An electron outside a charged metal sphere

The sphere has radius a = 7 and charge 2, and the electron has ℓ = 4. At height z, with the centrifugal term included, v = 0.25/z − 0.25/(z + 14) − 13.5/(z + 7)² + 2/(z + 7). In atomic units H = −½ d²/dz² + V on the continuum z > 0, with a hard wall at 0 and V = −v. Enclose E, the second level.

Bounds are rounded outwards (lower ones down, upper ones up). Gaps come from the printed numbers.

Near 0, v ≈ 0.25/z − 3/392, and far out v ≈ 2/(z + 7) − 10/(z + 7)² + 171.5/(z + 7)⁴.

Some values, each from the unrounded v:
z | z·v | V
0.5 | 0.255 | −0.509
2 | 0.330 | −0.165
4 | 0.475 | −0.119
8 | 0.746 | −0.0932
10 | 0.855 | −0.0855
20 | 1.21 | −0.0607
40 | 1.52 | −0.0381
80 | 1.73 | −0.0217

Temple's E ≥ ⟨H⟩ − variance/(ρ − ⟨H⟩) needs a floor ρ under all but two levels. Counting nodes in a staircase below V gives ρ = −0.0414.

Lehmann's and Ritz's bounds from z (1 + (α − 0.25)z)exp(−αz), with a geometric sequence of α chosen afresh in each row. The moments (uncertified) are Ritz's, and the variance is that of the mixture with the highest Temple bound. Gaps are relative to the binding at the best upper bound.
functions | first α | ratio | ⟨z⟩ | ⟨v⟩ | variance | lower | upper | gap/binding | seconds, given the α
2 | 0.2 | 1.5 | 18.6 | 0.0703 | 1.6e-5 | −0.0568 | −0.0556 | 0.021 | 0.02
3 | 0.24 | 1.2 | 15.5 | 0.0779 | 3.5e-6 | −0.05658 | −0.05639 | 0.0034 | 0.02
4 | 0.2 | 1.2 | 15.9 | 0.0770 | 4.0e-6 | −0.056461 | −0.056418 | 7.6e-4 | 0.02
6 | 0.2 | 1.2 | 15.9 | 0.0769 | 1.2e-8 | −0.05644156 | −0.05644097 | 1.0e-5 | 0.02
9 | 0.2 | 1.2 | 15.9 | 0.0769 | 3.4e-10 | −0.056441088 | −0.056441071 | 3.0e-7 | 0.1

So −0.056441088 ≤ E ≤ −0.056441071. Half of the variance comes from z < 15 with two functions, and from z < 40 with 9. The state is bound by about 1540 meV, 0.84 nm above the wall on average.

Varying a:
a | lower | upper
2.45 | −0.055996 | −0.055992
4.9 | −0.057507 | −0.057505
7 | −0.056442 | −0.056441
9.8 | −0.052994 | −0.052993
19.6 | −0.041874 | −0.041872